The 1⁻ sectors of a biexciton of mass ratio 25

Two holes (1, 2) of charge +1 and mass 25 and two electrons (3, 4) of charge −1 and mass 1 move in continuous three-dimensional space, with H = Σ pᵢ²/2mᵢ + Σᵢ<ⱼ qᵢqⱼ/rᵢⱼ, ħ = 1 and zero total momentum. The orbital function has L = 1 and odd parity. A sector is named by its signs under exchange of the holes and of the electrons, +1 for a spin singlet and −1 for a triplet. Where does each sector's continuum start, and can levels be proved to lie below it?

Bounds are rounded outwards (lower ones down, upper ones up). Binding energies and percentages come from the printed trial energies and the exact thresholds, and are rounded down.

A trial energy proves binding if it's below the lowest breakup that the sector's symmetry allows. An exciton has the reduced mass 25/26, levels at (−25/52)/n², and ⟨r⟩ = 1.56 in 1s. Two 1s excitons need a relative angular momentum ℓ = 1. Exchanging both the holes and the electrons swaps them, so the product of the signs must be (−1)^ℓ = −1. Excitons in different states can be combined with any signs. A verified local energy (Barta) puts the trion with two holes above −0.5455 and that with two electrons above −0.5089, which is higher than any threshold below.

The trial functions are sums of 1, 4, 12, 35, 100 and 300 correlated Gaussians times a vector, projected on each sector, optimized under a growing cap on their widths and evaluated in ball arithmetic. A last basis of 450 is optimized for four levels. Mean distances are uncertified.

Sector (+1, +1): the signs' product is +1, and the threshold is 1s + 2s, at (−25/52)(1 + 1/4) = −125/208 ≈ −0.60096.
Upper bounds: −0.58114, −0.65760, −0.68524, −0.69084, −0.69138, −0.69142 (47 s).
Four Ritz values: −0.69140, −0.65887, −0.63927, −0.62409.
At least four levels are bound, by at least 0.0904, 0.0579, 0.0383 and 0.0231. The lowest trial energy is 15.0% below the threshold. Its lowest trial state has ⟨r⟩ = 3.48 (hole–hole), 3.29 (hole–electron) and 3.96 (electron–electron).

Sector (+1, −1): the signs' product is −1, and the threshold is 1s + 1s, at (−25/52)(1 + 1) = −25/26 ≈ −0.96154.
Upper bounds: −0.86720, −0.95511, −0.96061, −0.96132, −0.96148, −0.96152 (25 s).
Four Ritz values: −0.96152, −0.96150, −0.96146, −0.96140.
The best, −0.96152, isn't below the threshold, which neither proves nor excludes binding.

Sector (−1, +1): the signs' product is −1, and the threshold is 1s + 1s, at (−25/52)(1 + 1) = −25/26 ≈ −0.96154.
Upper bounds: −0.92713, −1.01324, −1.03238, −1.03427, −1.03441, −1.03442 (50 s).
Four Ritz values: −1.03441, −0.96151, −0.96147, −0.96137.
At least one level is bound, by at least 0.0728. The lowest trial energy is 7.57% below the threshold. Its lowest trial state has ⟨r⟩ = 2.08 (hole–hole), 1.92 (hole–electron) and 2.65 (electron–electron).

Sector (−1, −1): the signs' product is +1, and the threshold is 1s + 2s, at (−25/52)(1 + 1/4) = −125/208 ≈ −0.60096.
Upper bounds: −0.57316, −0.64328, −0.65147, −0.65277, −0.65290, −0.65291 (25 s).
Four Ritz values: −0.65289, −0.60328, −0.60092, −0.60084.
At least two levels are bound, by at least 0.0519 and 0.00231. The lowest trial energy is 8.64% below the threshold. Its lowest trial state has ⟨r⟩ = 2.69 (hole–hole), 4.22 (hole–electron) and 6.69 (electron–electron).

The trial energies for (+1, +1) and (−1, −1) lie above two 1s excitons, at −25/26, and would prove nothing without the symmetry argument.